Barta bounds for the 1sσ level of NaH¹¹⁺ at R = 0.4

An electron in ℝ³ has H = −½Δ − 11/r_A − 1/r_B in atomic units, with A and B fixed 0.4 apart. With ξ = (r_A+r_B)/0.4 and η = (r_B−r_A)/0.4, 1sσ is f(ξ)g(η), where f has no node and g has no node. We enclose its energy E without any integral.

Bounds are rounded outwards (lower ones down, upper ones up). Gaps come from the printed bounds.

The atomic ψ = exp(−11r_A) has Hψ/ψ = −121/2 − 1/r_B, which has no floor. With both cusps, exp(−11r_A − r_B) has Hψ/ψ = −61 − 11cos θ, where AB subtends θ at the electron, so −72 ≤ E ≤ −50.

For E = −(25/2)p², 2r_Ar_B(H−E) acts on fg as the sum of
X = −(ξ²−1)∂² − 2ξ∂ + p²(ξ²−1) − 4.8ξ and Y = −(1−η²)∂² + 2η∂ + p²(1−η²) − 4η.
X's lowest eigenvalue α and Y's lowest β grow with p and cancel at 1sσ, so α + β ≥ 0 at some p proves E ≥ −(25/2)p². By Barta's inequality they lie within the ranges of Xf/f and Yg/g for positive trial functions.

From below, take p = 2.265, t = (ξ−1)/(ξ+1) in [0,1), and f = (ξ+1)^(0.06) e^(−2.265ξ). Then Xf/f has the term (4.53×1.06 − 4.8)ξ ≥ 0.0018, and the rest is −0.3318 − 0.0036t, which runs from −0.3318 at t = 0 to −0.3354 at 1. Adding the ξ term's 0.0018, α ≥ −0.334.
Put g = exp(∫v dη) with v = 2 + 0.2η. Then Yg/g = 5.1302 − 4η − 5.1302η² − (1−η²)(4.2 + 0.8η + 0.04η²) + 2η(2 + 0.2η)
= 0.9302 − 0.8η − 0.5702η² + 0.8η³ + 0.04η⁴,
whose turning and end values are 0.4000 at η = −1, 1.1090 at −0.39, 0.3498 at 0.83 and 0.4000 at 1. So β ≥ 0.349, α + β ≥ 0.015, and E ≥ −(25/2)(2.265)² ≥ −64.2. Here and below, coefficients are shown rounded, but each step and value uses the exact ones.

From above, take p = 2.24, and f = (ξ+1)^(0.07) e^(−2.24ξ). Then Xf/f has the term (4.48×1.07 − 4.8)ξ ≤ −0.0064, and the rest is −0.3836 − 0.0049t, which runs from −0.3836 at t = 0 to −0.3885 at 1. Adding the ξ term's −0.0064, α ≤ −0.390.
Put g = exp(∫v dη) with v = 2.16 + 0.03η. Then Yg/g = 5.0176 − 4η − 5.0176η² − (1−η²)(4.6956 + 0.1296η + 0.0009η²) + 2η(2.16 + 0.03η)
= 0.322 + 0.1904η − 0.2629η² + 0.1296η³ + 0.0009η⁴,
which runs from −0.2600 at η = −1 to 0.3800 at 1. So β ≤ 0.380, α + β ≤ −0.01, and E ≤ −(25/2)(2.24)² ≤ −62.72.

At p = 2.265, β's floor 0.349 becomes −3.60 without the coefficient 2 and 0.00 without the coefficient 0.2. Without (ξ+1)^(0.06), Xf/f would fall like −0.27ξ and give no bound.

Tuning p and the polynomials in the two exponents, of the listed degrees in t and η, gives these bounds on E. It starts from a fit to the finite-difference results below. The slack is how far the floors lie under α and β at the true p.
degrees | lower | upper | gap/(−E) | slack under α, β | time
0, 0 | −229 | −13 | 343% | 0.004, 4 | 2 ms
0, 1 | −72.1 | −62.8 | 15% | 0.004, 0.4 | 20 ms
1, 2 | −63.78 | −62.96 | 1.3% | 3×10⁻⁵, 0.05 | 50 ms
1, 3 | −63.14 | −62.99 | 0.24% | 3×10⁻⁵, 0.009 | 50 ms
2, 4 | −63.028 | −63.000 | 0.044% | <10⁻⁶, 0.002 | 60 ms
3, 6 | −63.0060 | −63.0044 | 0.0025% | <10⁻⁶, 7×10⁻⁵ | 0.1 s
4, 8 | −63.005005 | −63.004970 | 5.6×10⁻⁵% | <10⁻⁶, 1×10⁻⁶ | 0.1 s

Finite differences, uncertified, give E ≈ −63.0050 and α = −β ≈ −0.3793. At degree 2, the best Yg/g touches its floor at −1.00 (weight 0.08) and 0.82 (weight 0.92), the weights being the Lagrange multipliers of the search for the highest floor. As a distribution these have ⟨η⟩ = 0.67 and ⟨η²⟩ = 0.70, against the true 0.77 and 0.65.